Anticommutation bounds for the Kitaev model in a field on a trivalent cage of 2 triangles, 2 quadrilaterals, 2 pentagons and 4 hexagons

With Pauli matrices X, Y, Z on 16 sites, H is the sum of
−XᵢXⱼ on i–j = 1–14, 2–3, 4–13, 5–6, 7–8, 9–10, 11–12, 15–16
−2YᵢYⱼ on i–j = 1–2, 3–4, 5–16, 6–7, 8–9, 10–11, 12–13, 14–15
−ZᵢZⱼ on i–j = 1–3, 2–15, 4–5, 6–9, 7–12, 8–10, 11–16, 13–14
−Zᵢ on every site
Bound its lowest eigenvalue E₀.

Bounds, including those on the stars' eigenvalues, are rounded outwards (lower ones down, upper ones up). Percentages come from the printed bounds.

The 40 terms alone give E₀ ≥ −32×1 − 8×2 = −48. If strings P anticommute in pairs, (Σ cP)² = Σ c². Split H into such groups, and add up their minima:
  −X₁X₁₄ − 2Y₁Y₂ − Z₁ ≥ −√6
  −X₂X₃ − 2Y₃Y₄ − Z₁Z₃ ≥ −√6
  −X₄X₁₃ − 2Y₁₂Y₁₃ − Z₁₃ ≥ −√6
  −X₅X₆ − 2Y₅Y₁₆ − Z₅ ≥ −√6
  −X₇X₈ − 2Y₆Y₇ − Z₇Z₁₂ ≥ −√6
  −X₉X₁₀ − 2Y₈Y₉ − Z₉ ≥ −√6
  −X₁₁X₁₂ − 2Y₁₀Y₁₁ − Z₁₁Z₁₆ ≥ −√6
  −X₁₅X₁₆ − 2Y₁₄Y₁₅ − Z₂Z₁₅ ≥ −√6
  the 16 terms left, one by one, ≥ −16
So E₀ ≥ −8×√6 − 16×1 ≥ −35.596.

Halving some terms between two groups does better:
  −0.5X₁X₁₄ − Y₁Y₂ − Z₁Z₃ ≥ −1.5
  −0.5X₁X₁₄ − Y₁₄Y₁₅ − Z₁₃Z₁₄ ≥ −1.5
  −0.5X₂X₃ − Y₁Y₂ − Z₂ ≥ −1.5
  −0.5X₂X₃ − Y₃Y₄ − Z₃ ≥ −1.5
  −0.5X₄X₁₃ − Y₃Y₄ − Z₄Z₅ ≥ −1.5
  −0.5X₄X₁₃ − Y₁₂Y₁₃ − Z₁₃ ≥ −1.5
  −0.5X₅X₆ − Y₅Y₁₆ − Z₅ ≥ −1.5
  −0.5X₅X₆ − Y₆Y₇ − Z₆Z₉ ≥ −1.5
  −0.5X₇X₈ − Y₆Y₇ − Z₇ ≥ −1.5
  −0.5X₇X₈ − Y₈Y₉ − Z₈ ≥ −1.5
  −0.5X₉X₁₀ − Y₈Y₉ − Z₈Z₁₀ ≥ −1.5
  −0.5X₉X₁₀ − Y₁₀Y₁₁ − Z₁₀ ≥ −1.5
  −0.5X₁₁X₁₂ − Y₁₀Y₁₁ − Z₁₁ ≥ −1.5
  −0.5X₁₁X₁₂ − Y₁₂Y₁₃ − Z₇Z₁₂ ≥ −1.5
  −0.5X₁₅X₁₆ − Y₅Y₁₆ − Z₁₆ ≥ −1.5
  −0.5X₁₅X₁₆ − Y₁₄Y₁₅ − Z₂Z₁₅ ≥ −1.5
  the 8 terms left, one by one, ≥ −8
So E₀ ≥ −16×1.5 − 8×1 ≥ −32.000.

Or split H into stars, each with the field on a site and half of each of its bonds. Their lowest eigenvalues are at least −1.871 for {1…16}, so E₀ ≥ −29.936.

From above, take a stabilizer state with Z₁ = Z₂ = Z₃ = Z₄ = Z₅ = Z₆ = Z₇ = Z₈ = Z₉ = Z₁₀ = Z₁₁ = Z₁₂ = Z₁₃ = Z₁₄ = Z₁₅ = Z₁₆ = +1. Then Z₁Z₃ = Z₁·Z₃ = +1, Z₂Z₁₅ = Z₂·Z₁₅ = +1, Z₄Z₅ = Z₄·Z₅ = +1, Z₆Z₉ = Z₆·Z₉ = +1, Z₇Z₁₂ = Z₇·Z₁₂ = +1, Z₈Z₁₀ = Z₈·Z₁₀ = +1, Z₁₁Z₁₆ = Z₁₁·Z₁₆ = +1 and Z₁₃Z₁₄ = Z₁₃·Z₁₄ = +1. The other 16 terms average 0, as each anticommutes with one of these (X₁X₁₄ with Z₁, X₂X₃ with Z₂, X₄X₁₃ with Z₄, X₅X₆ with Z₅, X₇X₈ with Z₇, X₉X₁₀ with Z₉, X₁₁X₁₂ with Z₁₁, X₁₅X₁₆ with Z₁₅, …). So E₀ ≤ −24×1 = −24.

A Lanczos vector on 65,536 states certifies E₀ ≤ −28.74036. Relative to that upper bound, the groups are 11% off, the stars 4.2% and the stabilizer state 16%. A moment bound minimizes ⟨H⟩ requiring only ⟨O†O⟩ ≥ 0, for O in the span of 1 and:
  the 48 single Paulis (200 moments after symmetry): E₀ ≥ −32.729, 14% off
  the 40 terms, knowing only which anticommute (Lovász): E₀ ≥ −29.934, 4.2% off
  the terms, with their true products (369 moments): E₀ ≥ −29.075, 1.2% off
  + all strings on a site or bond (3642 moments, 13 s): E₀ ≥ −28.772, 0.11% off
  + products of touching terms (4905 moments, 29 s): E₀ ≥ −28.7500, 0.034% off

Uncertified means of each type of term:
term | Lovász | last relaxation | a ground state
XX | 0.267 | 0.211 | 0.208
YY | 0.535 | 0.459 | 0.457
ZZ | 0.802 | 0.749 | 0.750
Z | 0.802 | 0.858 | 0.860